Lowest level of a quantum-well structure with 100 meV barriers

In this cross-section the outer rectangles reach to infinity. The inner columns are 4 and 6 nm wide, and the inner row is 8 nm high.

  1   [2]   3    4
 [5]  [6]  [7]  [8]
  9   10  [11]  12

Brackets mark the well material, with V = 0 and effective mass m = 0.06. Elsewhere V = 100 meV and m = 0.067. Bound the lowest level E of −∇·c∇ + V in the plane, where c = (38.1/m) meV·nm², and its binding energy below the continuum of the quantum wells. Where is the coarse lower bound's slack?

Bounds, including those on the binding energy, are rounded outwards (lower ones down, upper ones up). Gaps and binding energies come from the printed bounds.

In meV and nm, c = 635.0 in the well and 568.7 outside. Motion along any one column or row costs at least that line's one-dimensional lowest level ε.

line | well widths | ε ≥
column 1, 5, 9 | 8 nm | 33.8
column 2, 6, 10 | unbounded | 0
column 3, 7, 11 | unbounded | 0
column 4, 8, 12 | 8 nm | 33.8
row 1, 2, 3, 4 | 4 nm | 62.8
row 5, 6, 7, 8 | unbounded | 0
row 9, 10, 11, 12 | 6 nm | 45.4

The outermost lines put the continuum's edge between 33.8493 and 33.8494. With ε as the potential along the other axis, and the smaller c throughout, the adiabatic bound is E ≥ 15.5 by columns and 24.2 by rows. Hard walls around an 8 nm strip give E ≤ 635.0×π²/64 ≤ 98.0, too high to show binding.

Hersch's method gives each shared border its own number p, and adds p∫ψ² over that border to the energy on one side and −p∫ψ² on the other, which changes nothing in total. Each rectangle then separates into intervals with these Robin coefficients at their ends (c∂ψ/∂n + pψ = 0), and E is at least the lowest rectangle's level. The table gives each interval's two coefficients and its ground state, with rounded constants and coordinates measured within the rectangle, and adds up the exact levels, each rounded down.

rectangle | x ends: ground state | y ends: ground state | level ≥
1 | (open, −100): exp(0.176x) | (−174, open): exp(−0.306y) | 100 − 17.6 − 53.3 = 29.1
2 | (100, 102): cos(0.268x − 0.53) | (−102, open): exp(−0.161y) | 45.5 − 16.4 = 29.1
3 | (−102, 24): cosh(0.202(6−x) + 0.21) | (−164, open): exp(−0.288y) | 100 − 23.1 − 47.3 = 29.6
4 | (−24, open): exp(−0.0422x) | (−198, open): exp(−0.348y) | 100 − 1.1 − 69.0 = 29.9
5 | (open, −46): exp(0.0724x) | (194, 174): cos(0.227y − 0.93) | −3.4 + 32.5 = 29.1
6 | (46, −12): cos(0.106x − 0.60) | (120, 102): cos(0.187y − 0.79) | 7.1 + 22.2 = 29.3
7 | (12, 38): cos(0.111x − 0.17) | (68, 164): cos(0.185y − 0.53) | 7.7 + 21.6 = 29.3
8 | (−38, open): exp(−0.0598x) | (156, 198): cos(0.223y − 0.83) | −2.3 + 31.5 = 29.2
9 | (open, −50): exp(0.0879x) | (open, −194): exp(0.341y) | 100 − 4.4 − 66.2 = 29.4
10 | (50, −144): cosh(0.283x + 0.32) | (open, −120): exp(0.211y) | 100 − 45.5 − 25.4 = 29.1
11 | (144, 124): cos(0.240x − 0.76) | (open, −68): exp(0.107y) | 36.5 − 7.3 = 29.2
12 | (−124, open): exp(−0.218x) | (open, −156): exp(0.274y) | 100 − 27.1 − 42.8 = 30.1

Hence E ≥ 29.1, set by rectangles 1, 2, 5 and 10. Subdividing tightens this. Each row below uses the optimal p on its grid for the lower bound, and Rayleigh–Ritz with piecewise biquadratic functions for the upper one. Those end in exponential tails.

parts per inner side | per open side | numbers p | lower | upper | gap/binding | time
1 | 1 | 17 | 29.36 | 32.17 | 78% | 10 ms
2 | 2 | 82 | 30.02 | 30.71 | 19% | 20 ms
4 | 4 | 356 | 30.186 | 30.260 | 2.0% | 60 ms
8 | 8 | 1480 | 30.219 | 30.234 | 0.41% | 0.2 s
16 | 17 | 6484 | 30.2291 | 30.2323 | 0.088% | 1.1 s

It binds by 3.6170 to 3.6203 meV (the table divides by the first), where the adiabatic bound allows 9.7 and the certificate 4.8.

With undivided rectangles, the best p makes all 12 levels equal, and their Lagrange multipliers act as probabilities. On the best trial state the 12 inequalities have a total slack of 30.2323 − 29.36 ≈ 0.87. The shares, uncertified, are:

rectangle | multiplier | trial probability | slack
7 | 20.4% | 22.1% | 7.9%
8 | 22.9% | 21.1% | 7.8%
5 | 17.6% | 18.9% | 2.0%
6 | 12.4% | 13.3% | 6.5%
11 | 11.1% | 8.8% | 12.2%
12 | 3.0% | 3.1% | 28.4%
2 | 3.4% | 2.8% | 4.6%
10 | 2.2% | 2.2% | 9.6%
1 | 1.9% | 2.2% | 11.0%
3 | 1.8% | 2.1% | 7.5%
9 | 1.5% | 1.7% | 1.7%
4 | 1.8% | 1.7% | 0.8%